Shooting with a truncated series for a Coulomb-plus-quadratic potential in three dimensions

(a) A particle in three dimensions has H = −∇² + V with V = r²/2 − 16/r (ħ²/2m = 1). E₀ is its lowest energy. Enclose E₀ with a few terms of a Taylor series.
(b) E₀ is its lowest energy with angular momentum ℓ = 1. The rest is as in (a).
(c) E₀ is its lowest energy with angular momentum ℓ = 3. The rest is as in (a).

(a) The ground state has no node, so work among radial states. Here ∇²ψ = ψ″ + 2ψ′/r, with weight r².

Solve (H − E)Pφ = 0 by a series P = Σcₙrⁿ with c₀ = 1, and cut it off, leaving (H − E)Pφ = Rφ. If P > 0 and R ≥ 0, Barta's inequality gives E₀ ≥ E. If R ≤ 0 up to a first zero of P, then Pφ cut off there is a trial state, and E₀ ≤ E.

With E = −64 and φ = e^(−8r), n(n + 1)cₙ = (16n − 16)cₙ₋₁ + (1/2)cₙ₋₄. So c₁ = 0/2 = 0 and c₂ = 0/6 = 0. Stopping there,
  P = 1 > 0
  R = r²/2 ≥ 0
so E₀ ≥ −64.

With E = −639/10 and φ = e^(−7r), n(n + 1)cₙ = (14n − 16)cₙ₋₁ + (149/10)cₙ₋₂ + (1/2)cₙ₋₄. So c₁ = (−2)/2 = −1, c₂ = (−12 + 149/10)/6 = 29/60 and c₃ = (377/30 − 149/10)/12 = −7/36. Stopping there,
  P(2) = 1 − 2 + 29/15 − 14/9 < 0
  −R = 7r⁵/72 − 29r⁴/120 + 1223r³/360 + 137r²/1800 = (7/72)r³(r − 87/70)² + 163651r³/50400 + 137r²/1800 ≥ 0 up to r = 2
so E₀ ≤ −639/10 = −63.9.

So −64.000 ≤ E₀ ≤ −63.900, a gap of 0.16% of the kinetic energy (64.0). Numerically (uncertified) E₀ ≈ −63.9766. On the same scale the lower bound misses it by 0.037%, and the upper by 0.12%.

(b) Writing ψ = rYf(r), with Y a spherical harmonic, makes f a radial function in 5 dimensions, with ∇²f = f″ + 4f′/r and weight r⁴.

With E = −79/5 and φ = e^(−5r), n(n + 3)cₙ = (10n − 6)cₙ₋₁ − (46/5)cₙ₋₂ + (1/2)cₙ₋₄. So c₁ = 4/4 = 1, c₂ = (14 − 46/5)/10 = 12/25 and c₃ = (288/25 − 46/5)/18 = 29/225. Stopping there,
  P = 29r³/225 + 12r²/25 + r + 1 > 0
  R = 29r⁵/450 + 6r⁴/25 − 1543r³/2250 + 1049r²/2250 = (29/450)r³(r − 1)² + (83/225)r²(r − 422/415)² + 26389r²/311250 ≥ 0
so E₀ ≥ −79/5 = −15.8.

With E = −63/4 and φ = e^(−4r), n(n + 3)cₙ = (8n − 8)cₙ₋₁ − (1/4)cₙ₋₂ + (1/2)cₙ₋₄. So c₁ = 0/4 = 0, c₂ = (−1/4)/10 = −1/40 and c₃ = (−2/5)/18 = −1/45. Stopping there,
  P(4) = 1 − 2/5 − 64/45 < 0
  −R = r⁵/90 + r⁴/80 − r³/180 + 13r²/480 = (1/3510)r²(r − 39/4)² + r⁵/90 + 343r⁴/28080 ≥ 0 up to r = 4
so E₀ ≤ −63/4 = −15.75.

So −15.800 ≤ E₀ ≤ −15.750, a gap of 0.30% of the kinetic energy (16.4). Numerically (uncertified) E₀ ≈ −15.7703. On the same scale the lower bound misses it by 0.18%, and the upper by 0.12%.

(c) Writing ψ = r³Yf(r), with Y a spherical harmonic, makes f a radial function in 9 dimensions, with ∇²f = f″ + 8f′/r and weight r⁸.

With E = −12/5 and φ = e^(−3r), n(n + 7)cₙ = (6n + 2)cₙ₋₁ − (33/5)cₙ₋₂ + (1/2)cₙ₋₄. So c₁ = 8/8 = 1 and c₂ = (14 − 33/5)/18 = 37/90. Stopping there,
  P = 37r²/90 + r + 1 > 0
  R = 37r⁴/180 + r³/2 − 166r²/75 + 73r/45 = (37/180)r²(r − 1)² + (41/45)r(r − 4/3)² + 29r²/2700 + r/405 ≥ 0
so E₀ ≥ −12/5 = −2.4.

With E = −7/4 and φ = e^(−5r/2), n(n + 7)cₙ = (5n − 1)cₙ₋₁ − (9/2)cₙ₋₂ + (1/2)cₙ₋₄. So c₁ = 4/8 = 1/2, c₂ = (9/2 − 9/2)/18 = 0 and c₃ = (−9/4)/30 = −3/40. Stopping there,
  P(4) = 1 + 2 − 24/5 < 0
  −R = 3r⁵/80 − 47r³/80 + 37r²/40 = (3/80)r³(r − 2)² + (3/20)r²(r − 59/24)² + 71r²/3840 ≥ 0 up to r = 4
so E₀ ≤ −7/4 = −1.75.

So −2.40 ≤ E₀ ≤ −1.75, a gap of 9.6% of the kinetic energy (6.74). Numerically (uncertified) E₀ ≈ −2.044. On the same scale the lower bound misses it by 5.3%, and the upper by 4.4%.